Rydberg blockade on a king's graph with vacancies (27 atoms), at detuning Δ = 0.5

27 atoms sit on a square grid of spacing 1 (dots are empty):
  1  .  .  2  .  3
  4  5  .  .  6  7
  .  8  9  . 10 11
 12 13 14 15 16 17
 18  . 19 20 21 22
 23 24 25 26 27  .
A radius of 1.6 blockades 63 pairs. No such pair may be doubly excited. In units of half the Rabi frequency, H = −Σ σˣᵢ − Δk on the allowed configurations, where k counts excited atoms and Δ = 0.5. Bound the lowest energy E₀.

Bounds, including those on Hψ/ψ, ⟨k⟩ and the cliques' levels, are rounded outwards (lower ones down, upper ones up). Widths come from the printed bounds.

Keeping the blockade only inside the cliques {1,4,5}, {2}, {3,6,7}, {8,12,13}, {9,14,15}, {10,11,16,17}, {18,23,24}, {19,20,25,26}, {21,22,27} enlarges the space, which can only lower the energy. Each clique is then a superatom whose drive grows as √size, with lowest level −(0.5 + √(0.25 + 4×4))/2 > −2.266, −(0.5 + √(0.25 + 4×3))/2 = −2 and −(0.5 + √(0.25 + 4×1))/2 > −1.281, so E₀ ≥ −2×2.266 − 6×2 − 1.281 = −17.813.

Off-diagonal elements are ≤ 0, so E₀ ≥ min Hψ/ψ for any ψ > 0 (Barta). The N(k) configurations with k excitations leave at most F(k) atoms free to be excited. Take ψ = 0.65ᵏ. Then Hψ/ψ (last column) is lowest for an excited set that leaves the most free:
k | N | such a set | its free atoms | F | −k/0.65 − 0.5k − 0.65F ≥
0 | 1 | {} | {1…27} | 27 | −17.55
1 | 27 | {2} | {1,3,4,5,7…27} | 25 | −18.29
2 | 288 | {2,3} | {1,4,5,8…27} | 23 | −19.03
3 | 1579 | {1,2,3} | {8…27} | 20 | −19.12
4 | 4850 | {1,2,3,23} | {8…17,19,20,21,22,25,26,27} | 17 | −19.21
5 | 8564 | {1,2,3,12,23} | {9,10,11,14,15,16,17,19,20,21,22,25,26,27} | 14 | −19.3
6 | 8646 | {1,2,3,9,12,23} | {10,11,16,17,19,20,21,22,25,26,27} | 11 | −19.39
7 | 4825 | {1,2,3,9,10,12,23} | {19,20,21,22,25,26,27} | 7 | −18.82
8 | 1358 | {1,2,3,9,10,12,22,23} | {19,20,25,26} | 4 | −18.91
9 | 145 | {1,2,3,8,11,15,18,22,25} | {} | 0 | −18.35
So this ψ gives E₀ ≥ −19.39. From above, ψ = 0.65ᵏ weights the rows by N×0.4225ᵏ ≈ 1, 11.4, 51.4, 119, 155, 115, 49.2, 11.6, 1.38, 0.0622. The unrounded weights give ⟨k⟩ ≥ 3.988, so E₀ ≤ −(0.5 + 2/0.65)⟨k⟩ ≤ −14.26.

Now let ψ be any function of k. Barta gives E₀ ≥ −19.17 if every ratio r(k) = ψ(k+1)/ψ(k) has F(k)r(k) ≤ 19.17 − 0.5k − k/r(k−1). Rounding each down:
  r(0) = 19.17/27 → 0.71
  r(1) = (19.17 − 0.5 − 1/0.71)/25 → 0.6904
  r(2) = (19.17 − 1 − 2/0.6904)/23 → 0.664
  r(3) = (19.17 − 1.5 − 3/0.664)/20 → 0.6575
  r(4) = (19.17 − 2 − 4/0.6575)/17 → 0.6521
  r(5) = (19.17 − 2.5 − 5/0.6521)/14 → 0.643
  r(6) = (19.17 − 3 − 6/0.643)/11 → 0.6217
  r(7) = (19.17 − 3.5 − 7/0.6217)/7 → 0.63
  r(8) = (19.17 − 4 − 8/0.63)/4 → 0.6178
and finally 19.17 − 4.5 − 9/0.6178 ≈ 0.10 ≥ 0. This is a tridiagonal eigenproblem with squared off-diagonals (k+1)F(k) = 27, 50, 69, 80, 85, 84, 77, 56, 36. Rayleigh's upper bound replaces F(k) by its mean (k+1)N(k+1)/N(k), giving 27, 2²×288/27 ≈ 42.7, 3²×1579/288 ≈ 49.3, 4²×4850/1579 ≈ 49.1, 5²×8564/4850 ≈ 44.1, 6²×8646/8564 ≈ 36.3, 7²×4825/8646 ≈ 27.3, 8²×1358/4825 ≈ 18.0, 9²×145/1358 ≈ 8.65.

Barta's and Rayleigh's bounds, each optimized separately, with parameters counted after symmetry and widths relative to the 10.5644 that driving provably gains below −4.5:
  ψ(k), from the two tridiagonal eigenvalues (9 parameters): [−19.1686, −14.3118], 46%
  a factor per excited atom (27 parameters, 0.7 s): [−17.5042, −14.9833], 24%
  × a function of k (35 parameters, 0.6 s): [−16.8981, −14.9918], 18%
  × a factor per free atom (58 parameters, 8 s): [−15.4862, −15.0564], 4.1%
  eigenvector (all 30,283 configurations): [−15.0645, −15.0644]

Elsewhere ψ(k) gives [−6.04, −5.33] at Δ = −4, [−16.66, −12.47] at Δ = 0, [−28.27, −22.45] at Δ = 2 and [−181.77, −180.43] at Δ = 20. For large Δ the ends approach −9Δ − 36/Δ and −9Δ − 8.65/Δ.